A moment bootstrap for the extended Hubbard model on a two-dimensional net with 14-rings and five sites per cell at n = 1

Spin-½ electrons move on an infinite two-dimensional lattice with sites A, B, C, D and E in each cell. Each cell's bonds, with the far end's cell offset in brackets, are of four types:
  α: A–C, A–C(0,1)
  β: B–D, D–E
  γ: C–D
  δ: E–B(1,1)
Coordination numbers are 2 for A, B and E, and 3 for C and D.

  H = Σ_bonds [−t T_ij + V q_i q_j] + Σ_sites (U/2) q_i²,

with T_ij = Σ_σ (c†_iσ c_jσ + h.c.) and q_i = n_i − 1. Here t = 1, V = 2 and U = 1. There is n = 1 electron per site, and e is the ground-state energy per site. Which families of operators raise the lower bound on e most?

Bounds on e are rounded outwards (lower ones down, upper ones up). Gaps and percentages come from the rounded bounds.

For any operators O_a, the matrix ⟨O_a† O_b⟩ is positive semidefinite. The expectation values (moments) of a ground state averaged over the symmetries of H, particle–hole included, obey this. So the least energy of all symmetric moments that do, and that have the given density, is a lower bound, which a sum of squares certifies. Sites are named by position, so B10 is site B of cell (1,0). The equations of motion
  [c↑(A00), H] = (n↓(A00) − ½) c↑(A00) − [c↑(C00) + c↑(C01)] + 2 [q(C00) + q(C01)] c↑(A00),
  [c↑(B11), H] = −[c↑(E00) + c↑(D11)] + (n↓(B11) − ½) c↑(B11) + 2 [q(E00) + q(D11)] c↑(B11),
  [c↑(C01), H] = −[c↑(A00) + c↑(A01) + c↑(D01)] + (n↓(C01) − ½) c↑(C01) + 2 [q(A00) + q(A01) + q(D01)] c↑(C01)
suggest which O to try.

Positive density matrices on single bonds, kept throughout, give e ≥ −3.5312. At that optimum the amplitudes g = ⟨c†_i↑ c_j↑⟩ around site C have Σg² = 3 × 0.4649² ≈ 0.648, above Pauli's limit ⟨n↑⟩(1 − ⟨n↑⟩) = 0.500 × 0.500 ≈ 0.250. Operators are taken from windows: those of radius 0 to 3, counted in bonds, around the site D00 hold 1, 4, 8 and 12 sites. Taking as O every c_i and c†_i in the largest window gives −3.1125. That optimum has Σg² = 2 × 0.3013² + 0.2489² ≈ 0.244. The site is empty, spin up, spin down or doubly occupied with probabilities 0.4495, 0.0505, 0.0505 and 0.4495, for which Cauchy–Schwarz allows 0.0505(√0.4495 + √0.4495)² ≈ 0.091, so no state has these moments. Adding b_iσ = (2n_i,−σ − 1)c_iσ gives −2.6809. With windows of radius 0, 1, 2 and 3 this bound is −3.5312, −3.0679, −2.6893 and −2.6809.

Upper bounds come from trial states. Uncorrelated sites, filled at random so as to minimize just the on-site terms, have energy 0. A Hartree–Fock state in a doubled cell (densities that differ by up to 1.85 on equivalent sites) gives e ≤ −2.2396. Separate strips holding 17/18 of the bonds, in matrix-product states of bond dimension 50, give e ≤ −2.0070. A gap is the distance from a lower bound to −2.2396, relative to the energy 2.2396 gained over the uncorrelated sites.

Each round now tries every remaining family and keeps the best. One-site operators fill the window of radius 3, and the others that of radius 2, which has 7 bonds. Here a pair i, j is a bond; a triple i, j, k is any three connected sites; l is two bonds from i; S is the spin. Adjoints and all spin components are included. The 3-site ρ is the density matrix of the sites B00 C00 D00, A00 C00 D00, B00 D00 E00, D00 E00 B11, A00 C00 C01 and A00 A01 C01. A ground state also has ⟨[H, O]⟩ = 0, which is tried for number-conserving O of low degree whose equation needs no new moments. Each entry is the rise of the rounded lower bound, in percent of the distance 0.4413 from −2.6809 to the upper bound, and 0 stands for anything under 0.05.
family | new moments at first | round 1 | round 2 | round 3 | round 4 | round 5 | round 6
{n_i, n_i², S_i, c†_i c_j} | 131 | 66.8 | 7.2 | 4.3 | 0.2 | 0 | 0
{c_i c_i, c_i c_j} | 43 | 0 | 0 | 0 | 0 | 0 | 0
q_i c_j | 73 | 71.1 | kept | kept | kept | kept | kept
S_i c_j | 82 | 17.2 | 9.8 | 6.7 | kept | kept | kept
c†_i c_j c_j | 70 | 7.8 | 6.3 | 5.1 | 0.9 | 0.5 | 0.9
q_i q_j | 15 | 0 | 0 | 0 | 0 | 0 | 0
S_i b_j | 82 | 16.8 | 3.1 | 2.2 | 0.8 | 0.5 | 0.4
q_i b_j | 73 | 37.3 | 4.9 | 3.7 | 1.3 | 1.3 | kept
c†_i c_j c_k | 291 | 5.3 | 11.6 | kept | kept | kept | kept
q_i q_j c_k | 258 | 0 | 0.7 | 0.3 | 0.1 | 1.0 | 0.7
c†_i c_l | 57 | 0 | 0 | 0 | 0 | 0 | 0
S_i c_l | 107 | 0.5 | 2.2 | 3.1 | 0.9 | 0.4 | 0.6
3-site ρ | 192 | 52.4 | 7.6 | 4.5 | 1.7 | kept | kept
⟨[H, O]⟩ = 0 | 0 | no equations | 0.3 | 1.1 | 0.1 | 0.1 | 0.2
Once q_i c_j is in, the gain from c†_i c_j c_k grows from 5.3% to 11.6%. Once q_i c_j is in, the gain from S_i c_l grows from 0.5% to 2.2%. Most of what {n_i, n_i², S_i, c†_i c_j} offered in round 1 is also supplied by q_i c_j. Most of what 3-site ρ offered in round 1 is also supplied by q_i c_j.

In the ladder each row adds to those above it. The last columns are some uncertified means at one optimum. Sums and limits use their unrounded values.
added | moments | largest matrix | seconds for this solve alone | lower bound | gap | T_ij on α | q_i q_j on α | T_ij on β | T_ij on γ | T_ij on δ | Σg² | its Cauchy–Schwarz limit
bonds only | 28 | 4 | <0.1 | −3.5312 | 58% | 1.860 | −0.684 | 1.860 | 1.860 | 1.860 | 0.648 | 0.216
c_i | 37 | 12 | <0.1 | −3.1125 | 39% | 1.205 | −0.899 | 1.205 | 0.996 | 1.205 | 0.244 | 0.091
b_i | 68 | 24 | <0.1 | −2.6809 | 20% | 1.033 | −0.790 | 0.992 | 0.677 | 1.173 | 0.162 | 0.166
q_i c_j | 141 | 38 | <0.1 | −2.3672 | 5.7% | 0.756 | −0.822 | 0.710 | 0.481 | 0.883 | 0.086 | 0.124
c†_i c_j c_k | 492 | 86 | 0.3 | −2.3162 | 3.4% | 0.706 | −0.837 | 0.660 | 0.448 | 0.834 | 0.075 | 0.111
S_i c_j | 634 | 100 | 0.5 | −2.2865 | 2.1% | 0.657 | −0.844 | 0.623 | 0.446 | 0.810 | 0.066 | 0.110
3-site ρ | 744 | 100 | 0.8 | −2.2791 | 1.8% | 0.660 | −0.833 | 0.621 | 0.450 | 0.816 | 0.067 | 0.107
q_i b_j | 898 | 114 | 1 | −2.2733 | 1.5% | 0.653 | −0.834 | 0.608 | 0.455 | 0.815 | 0.066 | 0.107
c†_i c_j c_j | 1039 | 128 | 1 | −2.2693 | 1.3% | 0.643 | −0.838 | 0.603 | 0.450 | 0.807 | 0.064 | 0.105
all the others at once | 2044 | 182 | 6 | −2.2622 | 1.0% | 0.605 | −0.849 | 0.595 | 0.426 | 0.798 | 0.057 | 0.098
A spin with three neighbours has Σ_j S_i·S_j ≥ −1.25. In the row 'b_i', site C holds a spin with probability 0.210, which allows −0.263, yet the sum is −0.296. The later rows respect this to 0.01 at that site.

From the bound −2.2693 after round 6, leaving out q_i c_j costs 0.0278; c†_i c_j c_k costs 0.0175; c_i costs 0.0081; q_i b_j costs 0.0076; S_i c_j costs 0.0060; 3-site ρ costs 0.0054; b_i costs 0.0050; c†_i c_j c_j costs 0.0040.

The gap 0.0226 of the best bound splits among the terms of H by the difference of their uncertified means:
term | coefficient per site | mean in the bound | in the best trial state | part of the gap
q_i² on A | 0.1 | 0.9129 | 0.9262 | 0.001
q_i² on B and E | 0.2 | 0.8800 | 0.8951 | 0.003
q_i² on C | 0.1 | 0.8897 | 0.9054 | 0.002
q_i² on D | 0.1 | 0.8897 | 0.9061 | 0.002
T_ij on α bonds | −0.4 | 0.6051 | 0.5346 | 0.028
q_i q_j on α bonds | 0.8 | −0.8493 | −0.8671 | −0.014
T_ij on β bonds | −0.4 | 0.5948 | 0.5278 | 0.027
q_i q_j on β bonds | 0.8 | −0.8111 | −0.8359 | −0.020
T_ij on γ bonds | −0.2 | 0.4264 | 0.4096 | 0.003
q_i q_j on γ bonds | 0.4 | −0.7996 | −0.8325 | −0.013
T_ij on δ bonds | −0.2 | 0.7983 | 0.7355 | 0.013
q_i q_j on δ bonds | 0.4 | −0.8360 | −0.8577 | −0.009

Result: −2.2622 ≤ e ≤ −2.2396, a gap of 1.0%.